Heat-bath dynamics of the paths of a 3-state Markov chain

A doubly infinite sequence of the letters a, b, c is a stationary Markov chain, whose transition matrix is [[1,1,2], [3,0,1], [2,1,1]]/4. At rate 1 each site is redrawn given all the others. Bound the generator's gap Δ in equilibrium.

All bounds are rounded outwards (lower ones down, upper ones up). The percentage width comes from the printed bounds, as does the percentage after “at least”, which is rounded down.

Minus the generator is H = Σhᵢ, with projectors hᵢ = 1 − (conditional average over site i). In each context, with a dot for that site, the odds of a:b:c are
1:3:4 in a·a
1:0:2 in a·b
2:1:2 in a·c
3:0:2 in b·a
3:0:1 in b·b
6:0:1 in b·c
2:3:2 in c·a
2:0:1 in c·b
4:1:1 in c·c
The moves connect all fillings of 2 or more sites, so only constants are invariant.

Path coupling gives Δ ≥ κ if a one-site difference between two copies always heals faster, by κ, than it spreads. The same update rule extends to forbidden configurations, so the copies may pass through those. The difference heals at rate 1, and spreads at the total variation by which it shifts a neighbour's law. When the site beyond is a, b, c, that is:
difference | left | right | worst total
a/b | 3/8, 3/20, 3/7 | 19/40, 5/12, 16/35 | 253/280
a/c | 11/40, 9/35, 8/21 | 3/14, 1/3, 4/15 | 5/7
b/c | 4/15, 3/28, 1/6 | 3/7, 1/12, 4/21 | 73/105
So κ = 1 − 253/280 = 27/280.

H² is H plus anticommutators, and only nearby ones can be negative. They obey {hᵢ,hⱼ} ≥ −c(hᵢ + hⱼ), with c the largest canonical correlation below 1 between the two sites, given the rest. The leading cases, one for each nonzero value:
context | joint weights | c²
a··a | [[1,3,4], [3,0,2], [4,6,4]] | 11200x² − 2111x + 64 = 0, x = 0.1505
a··b | [[1,0,2], [3,0,1], [4,0,2]] | 17/160
a··c | [[2,1,2], [6,0,1], [8,2,2]] | 1575x² − 217x + 4 = 0, x = 0.1159
b··a | [[3,9,12], [0,0,0], [2,3,2]] | 0.04707
b··b | [[3,0,6], [0,0,0], [2,0,1]] | 9²/(9·3·5·7) = 3/35
b··c | [[6,3,6], [0,0,0], [4,1,1]] | 13/200
c··a | [[2,6,8], [3,0,2], [2,3,2]] | 735x² − 158x + 4 = 0, x = 0.1857
c··b | [[2,0,4], [3,0,1], [2,0,1]] | 25/168
c··c | [[4,2,4], [6,0,1], [4,1,1]] | 26460x² − 4743x + 64 = 0, x = 0.1646
So c ≤ 0.431: H² ≥ (1 − 2c)H gives Δ ≥ 0.138.

The transfer matrix on a, b, c is [[1,1,2], [3,0,1], [2,1,1]]/4. From (4x + 1)²(x − 1) = 0 its top eigenvalue is 1, with left vector (11, 5, 9) and right (1, 1, 1). So P(aa) = 11/100, P(ab) = 11/100, P(ac) = 11/50, P(ba) = 3/20, P(bc) = 1/20, P(ca) = 9/50, P(cb) = 9/100, P(cc) = 9/100.

Upper bounds. A test function Σₓe^(ikx)uₓ gives Δ ≤ f/S, its Dirichlet form over its variance, per site. Below, [w] is 1 where the string w occurs and 0 elsewhere. For u = [a] − [b] at k = π, f sums probability × rate × |change|² over one direction of each move that contributes: a(b→a)a 33/400 × 1/8 × 4; a(b→a)c 11/400 × 2/5 × 4; a(c→a)a 11/100 × 1/8 × 1; a(c→a)b 11/200 × 1/3 × 1; a(c→a)c 11/200 × 2/5 × 1; a(c→b)a 11/100 × 3/8 × 1; a(c→b)c 11/200 × 1/5 × 1; b(c→a)a 1/40 × 3/5 × 1; b(c→a)b 1/80 × 3/4 × 1; b(c→a)c 1/80 × 6/7 × 1; c(b→a)a 27/400 × 2/7 × 4; c(b→a)c 9/400 × 2/3 × 4; c(c→a)a 9/200 × 2/7 × 1; c(c→a)b 9/400 × 2/3 × 1; c(c→a)c 9/400 × 2/3 × 1; c(c→b)a 9/200 × 3/7 × 1; c(c→b)c 9/400 × 1/6 × 1. S is the Fourier sum of the covariances at all distances, and both come from unrounded values. The best few distinct bounds from each length of string, with k the best multiple of π/2 or π/3 for each u:
u | mean | covariance at distance 0, 1, … | k | S | f | Δ ≤
[a] | 11/25 | 154/625, −209/2500, 33/1250 | π | 22/45 | 0.1876 | 0.384
[b] | 1/5 | 4/25, −1/25, 1/100 | π | 4/15 | 0.1309 | 0.491
[a] − [b] | 6/25 | 364/625, −519/2500, 337/5000 | π | 268/225 | 0.4297 | 0.361
[a] − [c] | 2/25 | 496/625, −129/625, 67/1250 | π | 304/225 | 0.659 | 0.488
[ab] | 11/100 | 979/10000, −121/10000, 341/40000 | π | 539/3600 | 0.1163 | 0.777
[ba] | 3/20 | 51/400, −9/400, 9/1600 | π | 3/16 | 561/4480 | 187/280
[aba] | 33/400 | 0.0757, −0.00681, 693/80000 | π | 737/6400 | 0.1106 | 0.961
[aca] | 11/100 | 979/10000, −121/10000, 77/5000 | π | 121/720 | 59/375 | 0.937
Optimizing u on 2, 3, 4, 5, 6 sites (5, 14, 38, 104, 284 parameters, 0.4 s) gives Δ ≤ 0.3560, 0.35227, 0.35216, 0.35216, 0.35216 at k = π.

Lower bounds. Let εₘ be the least nonzero level of m consecutive terms with the worst fixed boundary. Terms more than 1 apart commute, so their products are ≥ 0, and ‖h‖ ≤ 1. Squaring the block and adding its translates, as Knabe did, then gives Δ ≥ (mεₘ − 1)/(m − 1). Gosset and Mozgunov's weights j(m + 1 − j) on the terms give (35/32)(ε₅ − 1/7) at m = 5. A semidefinite program also finds a γ for which H² − γH splits into positive m-term pieces and positive distant products, so Δ ≥ γ.
m | largest matrix | εₘ ≥ | that boundary | Knabe | Gosset–Mozgunov | unknowns in the program | γ | seconds
2 | 8 | 0.5691 | c…a | 0.1382 | 0.1382 | 17 | 0.275 | 0.05
3 | 22 | 0.4665 | c…b | 0.199 | 0.231 | 178 | 0.3473 | 0.1
4 | 60 | 0.4252 | c…b | 0.2336 | 0.268 | 1470 | 0.35181 | 1
5 | 164 | 0.4022 | c…b | 0.252 | 0.283 | – | not run | 0.07

So 0.35181 ≤ Δ ≤ 0.35216, a width of 0.099% of the upper bound. The level ε₅ exceeds Δ by at least 14%.